Bounds on the lowest ²B₂ and ²A₁ levels of three electrons on charges 3/2, 1/2 and 3/2 (isosceles triangle with apex angle 120°, R = 1.25 bohr)

Three electrons move in the continuum around fixed point charges: X(1) and X(3) are each a distance R from X(2), at an angle of 120°, where R = 1.25. In atomic units Ĥ = h₁ + h₂ + h₃ + 1/r₁₂ + 1/r₁₃ + 1/r₂₃, with h = −∇²/2 − (3/2)/r_X(1) − (1/2)/r_X(2) − (3/2)/r_X(3). Energies omit the Coulomb energy among the centres, 2·(3/4)/1.25 + (9/4)/2.165 ≈ 2.239. The point group is C2v, with X(1) at (0, 1.08, −0.09), X(2) at (0, 0, 0.54) and X(3) at (0, −1.08, −0.09). In each of the sectors ²B₂ (transforming like y) and ²A₁ (totally symmetric), the levels are E₀ ≤ E₁ ≤ …, with each multiplet counted once. Enclose E₀.

Bounds are rounded outwards (lower ones and ρ down, upper ones up). Percentage gaps come from the printed numbers.

The simplest bound unites the centres. With the hydrogen-like g_A = −∇²/2 − 3.5/r_A, h = (3/7)g_X(1) + (1/7)g_X(2) + (3/7)g_X(3), so dropping the repulsion and filling each g's shells gives at least −13.78125 for doublets (1s² 2s). The states of h below −0.315 are counted by the eigenvalues above 1 of its Birman–Schwinger kernel. Expanding that in 1518 Sturmians, with a bound on the rest, shows that eigenvalue number 30 is at most 0.959, so there are only 29: 12×a₁ + 7×b₂ + 7×b₁ + 3×a₂. Gaussian orbitals |i⟩ approximate those, and 3×a₁ + 2×b₂ + a₂ + b₁ more allow for correlation. Bounds on their residuals prove h ≥ Σ eᵢ|i⟩⟨i| − 0.315(1 − P), where P projects on all 36. These are the main ones used below, with their radius about the centre of charge, their mean inverse distance from each kind of centre (which shows where they sit) and their e:

orbital | √⟨r²⟩ | ⟨1/r_X(1)⟩ | ⟨1/r_X(2)⟩ | e
1a₁ | 1.26 | 1.01 | 0.99 | −2.4361
1b₂ | 1.53 | 1.09 | 0.72 | −1.9333
2a₁ | 2.08 | 0.55 | 0.71 | −1.1623
1b₁ | 2.18 | 0.52 | 0.57 | −1.1145
3a₁ | 3.0 | 0.44 | 0.50 | −0.9152
4a₁ | 2.6 | 0.55 | 0.48 | −0.8336
2b₂ | 3.7 | 0.39 | 0.35 | −0.7281
3b₂ | 3.2 | 0.40 | 0.39 | −0.7013
1a₂ | 3.2 | 0.40 | 0.38 | −0.6963

Without repulsion a configuration has its bare energy, the sum of its e. Bazley's projection restores part of the repulsion: by Cauchy–Schwarz, 1/r₁₂ is at least the operator that is (Q r₁₂ Q)⁻¹ on a set Q of orbital pairs and 0 elsewhere. One use of it is to split Ĥ into pairs, as half the sum of hᵢ + hⱼ + 2/rᵢⱼ. Each term is then above −3.449 (³B₂) as a triplet and −3.618 (¹A₁) as a singlet. That gives (3/4)(−3.449 − 3.618) ≥ −5.301 for doublets, which have on average 3/2 pairs of each kind. With the three projected repulsions kept together, a state with an electron outside P is only known to lie above the other two electrons' bound plus that electron's −0.315. That is a ceiling on the bounds, at −4.185 − 0.315 = −4.500 for doublets. With all pairs in Q, the sectors with the lowest bounds are:

sector | lowest configuration | bare | configurations | E₀ ≥
²B₂ | (1a₁)² 1b₂ | −2.4361 − 2.4361 − 1.9333 = −6.8055 | 3945 | −4.989
²A₁ | 1a₁ (1b₂)² | −2.4361 − 1.9333 − 1.9333 = −6.3027 | 4111 | −4.575
²B₁ | (1a₁)² 1b₁ | −2.4361 − 2.4361 − 1.1145 = −5.9867 | 3824 | ceiling
²A₂ | (1a₁)² 1a₂ | −2.4361 − 2.4361 − 0.6963 = −5.5685 | 3660 | ceiling

The next bare energies in ²B₂ are (1a₁)² 2b₂ at −5.6003, (1a₁)² 3b₂ at −5.5735 and 1a₁ 1b₂ 2a₁ at −5.5317. The next bare energies in ²A₁ are (1a₁)² 2a₁ at −6.0345, (1a₁)² 3a₁ at −5.7874 and (1a₁)² 4a₁ at −5.7058. With Q limited to pairs of the lowest orbitals (30 s in all), the ceiling and the first two levels' bounds are:

orbitals | ²B₂ ceiling | E₀ ≥ | E₁ ≥ | ²A₁ ceiling | E₀ ≥ | E₁ ≥
2 | −4.552 | −5.106 | −5.092 | −4.552 | −5.399 | −5.152
3 | −4.549 | −5.101 | −4.962 | −4.549 | −5.149 | −5.068
4 | −4.547 | −5.098 | −4.960 | −4.547 | −5.147 | −5.065
6 | −4.533 | −5.072 | −4.946 | −4.533 | −4.831 | −4.784
9 | −4.532 | −5.062 | −4.617 | −4.532 | −4.829 | −4.782
13 | −4.530 | −5.060 | −4.615 | −4.530 | −4.691 | −4.657
29 | −4.525 | −5.049 | ceiling | −4.525 | −4.641 | ceiling
32 | −4.510 | −5.020 | ceiling | −4.510 | −4.600 | ceiling
36 | −4.500 | −4.989 | ceiling | −4.500 | −4.575 | ceiling

For a normalized ψ of K symmetrized correlated Gaussians, λ = ⟨Ĥ⟩ is an upper bound and r = (Ĥ − λ)ψ is the residual. If λ < ρ ≤ E₁, then (Ĥ − E₀)(Ĥ − ρ) ≥ 0, which gives Temple's E₀ ≥ λ − ‖r‖²/(ρ − λ). Even with half its kinetic energy, h is certified to stay above −3.6. So with T the electrons' kinetic energy and any s > 0, Ĥ + c ≥ (T + s)/2 for c = 10.8 + s/2. Dividing the product by Ĥ + c discounts the residual's short wavelengths, and gives the weighted bound E₀ ≥ λ − μ(ρ + c)/(ρ − λ) for a certified μ ≥ 2⟨r|(T + s)⁻¹|r⟩. Both norms are rounded up far enough to cover the rounding of λ.

²B₂ has ρ = −4.5, s = 2 and c = 11.8:

K | λ | ‖r‖² | μ | Temple's bound | weighted bound | seconds
2 | −4.788 | 3.78 | 0.214 | −18.0 | −10.213 | 0.1
4 | −4.856 | 2.77 | 0.116 | −12.64 | −7.235 | 0.3
8 | −4.894 | 2.18 | 0.0607 | −10.43 | −6.019 | 0.7
16 | −4.917 | 1.36 | 0.0221 | −8.18 | −5.304 | 2.2
32 | −4.925 | 0.857 | 0.00690 | −6.95 | −5.044 | 5.6
64 | −4.9277 | 0.471 | 0.00195 | −6.03 | −4.9610 | 19
128 | −4.92839 | 0.247 | 0.000463 | −5.505 | −4.93628 | 76

In the last row ρ − λ = 0.42839, so the weighted bound subtracts 0.000463·7.3/0.42839 ≤ 0.00789.

²A₁ has ρ = −4.5, s = 2 and c = 11.8:

K | λ | ‖r‖² | μ | Temple's bound | weighted bound | seconds
2 | −4.350 | 2.71 | 0.141 | no bound | no bound | 0.1
4 | −4.388 | 2.00 | 0.0723 | no bound | no bound | 0.3
8 | −4.413 | 1.21 | 0.0270 | no bound | no bound | 0.6
16 | −4.494 | 2.27 | 0.0377 | no bound | no bound | 1.8
32 | −4.507 | 1.33 | 0.0140 | −194.6 | −19.107 | 6.0
64 | −4.512 | 0.776 | 0.00437 | −69.2 | −7.171 | 20
128 | −4.514 | 0.407 | 0.00110 | −33.6 | −5.088 | 75

In the last row ρ − λ = 0.014, so the weighted bound subtracts 0.00110·7.3/0.014 ≤ 0.574.

Here are the lower bounds together. In brackets is each one's gap to the best upper bound, relative to the ionization energy (the ion's ground energy, from a separate trial function, less this level's upper bound: −4.163 + 4.928 = 0.765 for ²B₂, −4.163 + 4.514 = 0.351 for ²A₁).

method | ²B₂ | ²A₁
united centres | −13.782 (1157%) | −13.782 (2640%)
bare | −6.8055 (245%) | −6.3027 (510%)
pairs | −5.301 (49%) | −5.301 (224%)
Bazley, 36 orbitals | −4.989 (7.9%) | −4.575 (17%)
Temple | −5.505 (75%) | −33.6 (8287%)
weighted | −4.93628 (1.0%) | −5.088 (164%)
E₀ ∈ | [−4.93628, −4.92839] | [−4.575, −4.514]

²A₁ − ²B₂ is in [0.35339, 0.42228], and the first row whose bound on ²A₁ proves that order is "Bazley, 36 orbitals". The lowest doublet is ²B₂, as the same methods give ²A₁ ≥ −4.575 and at least −4.500 in every other sector. The last trial functions have these means, which are not bounds (Σ runs over the electrons or their pairs, and equivalent centres are averaged):

state | kinetic energy | r₁₂ | Σ1/rᵢⱼ | Σ1/r_X(1) | Σ1/r_X(2)
²B₂ | 3.061 | 2.24 | 1.689 | 2.819 | 2.441
²A₁ | 3.384 | 2.46 | 1.545 | 2.777 | 2.225